Is there a gap in a qutrit chain with the moves 01 ↔ 20 and 10 ↔ 11 ↔ 12?

Each site of an infinite chain has the states |0⟩, |1⟩, |2⟩, and H = Σhᵢ, where hᵢ acts on 2 consecutive sites as P₁ + P₂ + P₃, with orthogonal projectors on
P₁: |01⟩ − 2|20⟩
P₂: |10⟩ + |11⟩ + |12⟩
P₃: |21⟩
Bound Δ, the infimum of the positive spectrum over all finite defects and domain walls between zero-energy states.

All bounds are rounded outwards (lower ones down, upper ones up).

Up to period 3, the repeating patterns on which no term acts are 0 and 2.

Upper bounds. H maps a finite defect in such patterns only to other shapes and positions of it, and any positive level among these is at least Δ. A search of hundreds of defects for low levels gave this example:
- …000 1 000… reaches more than 1000 shapes. Keeping 3, 10, 40, 200, 1000 of them, always adding the narrowest neighbour (widths up to 2, 3, 4, 6, 7), and minimizing ⟨H²⟩/⟨H⟩, which ignores zero modes, gives Δ ≤ 0.578, 0.244, 0.161, 0.0675, 0.0460.

On 3 sites, h₁+h₂ splits the strings on which it acts into connected classes:
001 020: [[1,−2], [−2,4]]/5, eigenvalues 0, 1
010 011 012 200 201 202 220: [[8,5,5,−6,0,0,0], [5,8,5,0,−6,0,0], [5,5,8,0,0,−6,0], [−6,0,0,12,0,0,0], [0,−6,0,0,15,0,−6], [0,0,−6,0,0,12,0], [0,0,0,0,−6,0,12]]/15, characteristic polynomial x²(x − 1)(375x⁴ − 1500x³ + 2115x² − 1230x + 248), eigenvalues 0 (×2), 0.466, 0.727, 1, 1.27, …
021 (and 1 more with this spectrum): 1
the 9 strings connected to 100: characteristic polynomial x³(405x⁶ − 2430x⁵ + 5670x⁴ − 6480x³ + 3753x² − 1026x + 104), eigenvalues 0 (×3), 0.265, 0.355, 0.790, 1.21, …
210 211 212: [[4,1,1], [1,4,1], [1,1,4]]/3, eigenvalues 1 (×2), 2

Lower bounds. Let εₘ be the least nonzero level of m consecutive terms with open ends. Terms more than 1 apart commute, so their products are ≥ 0, and ‖h‖ ≤ 1. Squaring the block and adding its translates, as Knabe did, then gives Δ ≥ (mεₘ − 1)/(m − 1), which no length below makes positive. A semidefinite program also looks for a γ for which H² − γH splits into positive m-term pieces and positive distant products, so Δ ≥ γ.
m | largest matrix | εₘ ≥ | in the class of | unknowns in the program | γ | seconds
2 | 9 | 0.2650 | 100 | 3 | fails (≈ −0.28) | 0.02
3 | 27 | 0.1149 | 1000 | 45 | fails (≈ −0.13) | 0.07
4 | 81 | 0.0605 | 10000 | 542 | fails (≈ −0.040) | 0.4
5 | 243 | 0.0384 | 100000 | 5638 | fails (≈ −0.015) | 44

So Δ ≤ 0.0460, and none of these lower bounds is positive.